Delsarte–Yudin and Cohn–Woo three-point bounds for 35 particles on the sphere S³ with the Coulomb repulsion 1/r

N = 35 classical particles lie on the unit sphere in ℝ⁴, and r is the chord between two. The energy E sums 1/r over all 595 pairs, and E₀ is its minimum.

Bounds are rounded outwards (lower ones down, upper ones up). The percentages that pairs and triples leave or close come from the printed bounds.

With t = x·y = 1 − r²/2, a pair has f(t) = 1/(2 − 2t)^(1/2). The zonal polynomials of S³ are P₁ = t, P₂ = (4t² − 1)/3, P₃ = 2t³ − t, P₄ = (16t⁴ − 12t² + 1)/5, P₅ = (16t⁵ − 16t³ + 3t)/3, P₆ = (64t⁶ − 80t⁴ + 24t² − 1)/7, P₇ = 16t⁷ − 24t⁵ + 10t³ − t, … By the addition theorem, each structure factor S_k = 1 + (2/35) Σ_pairs P_k(t) is a sum of squares. For h = Σ c_k P_k,
E = 612.5 c₀ − 17.5 h(1) + Σ_pairs (f − h) + 17.5 Σ_(k≥1) c_k S_k,
so E₀ ≥ 612.5 c₀ − 17.5 h(1) if h ≤ f and c₁, c₂, … ≥ 0.

Where should h touch f? The uniform moments are ⟨t^j⟩ = 0, 1/4, 0, 1/8, 0, 5/64, 0, … If S₁ to S_m vanished, a particle's 34 partners would have Σ t^j = 35⟨t^j⟩ − 1 = −1, 31/4, −1, 27/8, −1, 111/64, −1, … up to j = m. Rule m, the Gauss or Radau quadrature for these sums, puts w partners at each root t of a polynomial. As f's derivatives are nonnegative, its Hermite interpolant there is an h ≤ f. Each has c_k ≥ 0, and proves E₀ ≥ 17.5 Σ w f. The last column is the rule's own 1 + Σ w P_(m+1)(t), which no real configuration can make negative. All entries are calculated from the unrounded t and w.
m | polynomial | t (w) | f(t) | lower bound | S_(m+1)
1 | 34t + 1 | −1/34 (34) | 0.6969 | 414.6 | −10
2 | (t + 1)(44t − 9) | −1 (6.6), 0.205 (27.4) | 0.5000, 0.7928 | 437.8 | −11
3 | 40t² + 4t − 9 | −0.527 (16.27), 0.427 (17.73) | 0.5722, 0.9341 | 452.78 | −4.9
4 | (t + 1)(54t² − 10t − 9) | −1 (2.23), −0.326 (17.93), 0.511 (13.84) | 0.5000, 0.6141, 1.011 | 457.14 | −4.3
5 | 42t³ + 12t² − 17t − 2 | −0.744 (7.27), −0.112 (15.88), 0.570 (10.85) | 0.5355, 0.6705, 1.079 | 459.286 | −1.2
6 | (t + 1)(48t³ + 6t² − 18t − 1) | −1 (0.7), −0.652 (8.35), −0.055 (14.71), 0.581 (10.23) | 0.5000, 0.5502, 0.6884, 1.093 | 459.567 | 1.8
At m = 7, 16t⁴ + 32t³ − 12t − 1 has a root outside (−1, 1). Rule 6 has S₈ = 5.4, S₉ = −1.4, S₁₀ = −0.43, S₁₁ = 0.81, S₁₂ = 1.5. Imposing S_k ≥ 0 up to k = 22 gives 459.631.

For an explicit h of degree 6, round the nodes to −1, −0.7, −0.7, −0.1, −0.1, 0.6, 0.6 (doubled where h is tangent). Calculated unrounded and shown to 6 decimals, f's divided differences are
order 0: 0.5, 0.542326, 0.542326, 0.6742, 0.6742, 1.118034, 1.118034
order 1: 0.141087, 0.159508, 0.21979, 0.306454, 0.634049, 1.397542
order 2: 0.061402, 0.10047, 0.144442, 0.467992, 1.090705
order 3: 0.043409, 0.073286, 0.248885, 0.889591
order 4: 0.033197, 0.135076, 0.492851
order 5: 0.063674, 0.275212
order 6: 0.132211
h = 0.5 + 0.141087(t + 1) + 0.061402(t + 1)(t + 0.7) + 0.043409(t + 1)(t + 0.7)² + 0.033197(t + 1)(t + 0.7)²(t + 0.1) + 0.063674(t + 1)(t + 0.7)²(t + 0.1)² + 0.132211(t + 1)(t + 0.7)²(t + 0.1)²(t − 0.6)
= 0.706889 + 0.348872t + 0.237787t² + 0.207081t³ + 0.307163t⁴ + 0.328096t⁵ + 0.132211t⁶
= 0.81506 + 0.554942 P₁ + 0.406895 P₂ + 0.267589 P₃ + 0.147633 P₄ + 0.061518 P₅ + 0.014461 P₆.
Here f − h = (t + 1)(t + 0.7)²(t + 0.1)²(t − 0.6)² f⁽⁷⁾(ξ)/5040 ≥ 0, h(1) = 2.268098 and E₀ ≥ 459.53.

Could real particles follow rule 6? Call its shells A, B, C, D. The polynomials ℓ_a = Σ ℓ_ak P_k that are 1 on shell a and 0 on the others are −0.02 − 0.24 P₁ − 0.18 P₂ − 0.96 P₃, 0.3371 − 0.2282 P₁ + 1.3855 P₂ + 1.9507 P₃, 0.3103 − 0.5328 P₁ − 2.2367 P₂ − 1.3935 P₃, 0.3726 + 1.0009 P₁ + 1.0312 P₂ + 0.4029 P₃. Sums of their products would be uniform averages, so a pair in shell c, at t, would carry 35 Σ ℓ_ak ℓ_bk P_k(t)/n_k − ℓ_a(1)δ_bc − ℓ_b(1)δ_ac triangles with the other sides a and b, where n_k = 1, 4, 9, 16 counts harmonics. The table uses the unrounded t and ℓ, and takes each triangle on one of its sides.
ab on c | Gram determinant | count
AA on A | −4 | 0.42
AB on A | −2.727 | −1.034
AC on A | −1.113 | 1.156
AD on A | −0.175 | −0.842
BB on A | −1.698 | 2.662
BC on A | −0.499 | −3.507
BD on A | −0.005 | 10.231
CC on A | −0.012 | 16.094
CD on A | −0.277 | 0.972
DD on A | −1.353 | −0.127
BB on B | −0.826 | −0.655
BC on B | 0.101 | 3.432
BD on B | 0.307 | 4.352
CC on B | 0.566 | 6.696
CD on B | 0.276 | 4.88
DD on B | −0.541 | 0.144
CC on C | 0.991 | 4.765
CD on C | 0.659 | 4.383
DD on C | 0.284 | 3.035
DD on D | 0.379 | 4.761
The count is negative for AB on A, AD on A, BC on A, DD on A and BB on B. The count is positive, although a negative determinant forbids the triangle, for AA on A, AC on A, BB on A, BD on A, CC on A, CD on A and DD on B.

For three distinct particles x, y, z let u = x·y, v = x·z, p = y·z − uv and q = (1 − u²)(1 − v²). The zonal polynomials of the azimuths about x become Q₀ = 1, Q₁ = p, Q₂ = (3p² − q)/2, Q₃ = (5p³ − 3pq)/2, Q₄ = (35p⁴ − 30p²q + 3q²)/8, Q₅ = (63p⁵ − 70p³q + 15pq²)/8, … Averaged over triples, M_k[i, j] = 33⟨u^i v^j Q_k⟩ + ⟨u^(i+j) (1 − u²)^k⟩ is positive semidefinite, by the same addition theorem, and the Gram determinant requires q ≥ p². A semidefinite program adds this up to total degree D, and interval arithmetic verifies its bound.
D | moments | nearest shells t (w) with w > 0.06, uncertified | lower bound | seconds
12 | 101 | …, −0.36 (0.7), −0.28 (4.8), 0.01 (11.1), 0.59 (9.8), 0.61 (0.2) | 459.632 | 0.98
14 | 146 | …, −0.3 (4.7), −0.02 (10.6), 0.17 (1.3), 0.58 (8), 0.62 (1.9) | 459.667 | 3.3
16 | 203 | …, −0.2 (6.3), 0.04 (8.6), 0.38 (0.5), 0.59 (9.3), 0.66 (0.3) | 459.705 | 11

The best of 1000 numerical descents has, numerically, 18 kinds of site, with t from −0.864 to 0.649. Its verified energy gives 459.705 ≤ E₀ ≤ 459.905. Random positions average 505.05, so the correlation energy (the amount that the upper bound saves) is 45.15. Pairs alone leave 0.61% of the correlation energy. Triples close 0.4% of that at D = 12, 13.1% at D = 14 and 27.0% at D = 16, leaving 0.44%.

At D = 16 the gain over pairs (uncertified) falls to 21% without M₁, 48% without M₂, 39% without M₃, 94% without M₄ and 91% without M₅. It stays above 95% without any one of q ≥ p² and M₀. These tests don't cover the other constraints. S₁ to S₁₀ are 0, 0.00039, 0, 0.00065, 0, 0.030, 2.7, 3.0, 0.56, 0 in the relaxed optimum (where 0 means under 10⁻⁴) and 1.3×10⁻⁷, 3.7×10⁻⁸, 5.9×10⁻⁵, 0.00057, 0.025, 0.062, 3.2, 1.8, 0.63, 0.75 in the trial. On the trial, the certificate's slack comes from penalized triangles (48%), M₄ (10%), M₃ (9%), the S_k (9%), M₅ (7%), M₂ (6%) and smaller terms (11%). No pair's slack can exceed the gap, so interval bounds on it show that a ground state has every r ≥ 0.36.